Two-photon Rabi model with a Kerr term: can a converged truncation be trusted?

A doublet (σz = ±1, σ₊ = σ₋† = |↑⟩⟨↓|) couples to an untruncated oscillator a. In units of a's quantum,
H = a†a + 4σz + 0.0002a†²a² + 0.52(a² + a†²)(σ₊ + σ₋).
Among the states that H connects to |1,↓⟩ (one quantum), the lowest level seems to settle when a few are kept. Is that plateau the sector's ground energy?

Bounds are rounded outwards (lower ones down, upper ones up). Gaps and percentages come from the printed numbers, and the percentage for the plateau is rounded up.

a²σ₊ annihilates |1,↓⟩, and a†²σ₊ and a†²σ₋ alternately generate |1,↓⟩, |3,↑⟩, |5,↓⟩, |7,↑⟩, |9,↓⟩, …. In this chain d(n) = ⟨n|H|n⟩ and β(n) = ⟨n−1|H|n⟩², counting sites from 0.
|4j+1,↓⟩: d(2j) = (4j+1) − 4 + 0.0002(4j+1)(4j) = 0.0032j² + 4.0008j − 3, β(2j) = 0.2704(4j+1)(4j).
|4j+3,↑⟩: d(2j+1) = (4j+3) + 4 + 0.0002(4j+3)(4j+2) = 0.0032j² + 4.004j + 7.0012, β(2j+1) = 0.2704(4j+3)(4j+2).
Thus d = −3, 7.0012, 1.004, 11.0084, 5.0144, 15.022, 9.0312, 19.042, … and β = 0, 1.6224, 5.408, 11.3568, 19.4688, 29.744, 42.1824, 56.784, ….

Cut after sites 1, 2, 3, 4, 6 and 8, the chain gives the upper bounds −3.15967, −3.18245, −3.18873, −3.19043, −3.19120 and −3.19130.

Further along, a flat wave of alternating sign has about this energy:
n | (d(n) + d(n+1))/2 | β(n+1) | β(n+2) | mean d minus both √β
2 | 6.0062 | 11.3568 | 19.4688 | −1.78
4 | 10.0182 | 29.744 | 42.1824 | −1.93
10 | 22.0926 | 136.8224 | 162.24 | −2.34
20 | 42.3446 | 488.3424 | 535.392 | −2.89
40 | 83.3286 | 1840.3424 | 1930.656 | −3.51
100 | 210.1206 | 11088.0224 | 11308.128 | −1.52
200 | 434.2406 | 43806.4224 | 44242.848 | 14.6
400 | 930.4806 | 174139.2224 | 175008.288 | 94.8

For any weight q > 0, a link can lower the energy by at most qψ(n)² + (β/q)ψ(n−1)², by a completed square. So H ≥ diag R, with R(n) = d(n) − q(n) − β(n+1)/q(n+1) and q(0) = 0. The weights q(2j) = 0.5(4j+1) and q(2j+1) = 0.52(4j+3) give, for n ≥ 1,
R(2j) = 0.0032j² + 4.0008j − 3 − 0.5(4j+1) − 0.52(4j+2) = 0.0032j² − 0.0792j − 4.54,
R(2j+1) = 0.0032j² + 4.004j + 7.0012 − 0.52(4j+3) − 0.5408(4j+4) = 0.0032j² − 0.2392j + 3.278.
So the lowest energy is E ≥ R(24) = −5.0296.

Now keep up to 73 sites exact. Positive Schur pivots on those sites prove each lower bound. With S = d(0) − E ≈ 0.191:
last site kept | lower (pivots) | upper (chain cut there) | gap/S | time
9 | −5.03 (tail) | −3.19 | 9.6 | 7 ms
17 | −5.03 (tail) | −3.19 | 9.6 | 5 ms
29 | −5.01 (tail) | −3.19 | 9.5 | 8 ms
42 | −4.74 (tail) | −3.19 | 8.1 | 10 ms
57 | −4.15 (tail) | −3.19 | 5.0 | 7 ms
72 | −3.1913314029 | −3.1913314028 | 5.2e-10 | 9 ms
(tail): set by the least R further out.

So the plateau is the lowest level, to within 0.02% of S. The last trial state peaks on site 0, |1,↓⟩, with ⟨a†a⟩ ≈ 1.10 and ⟨σz⟩ ≈ −0.954 (uncertified). The first bound is short by 962% of S.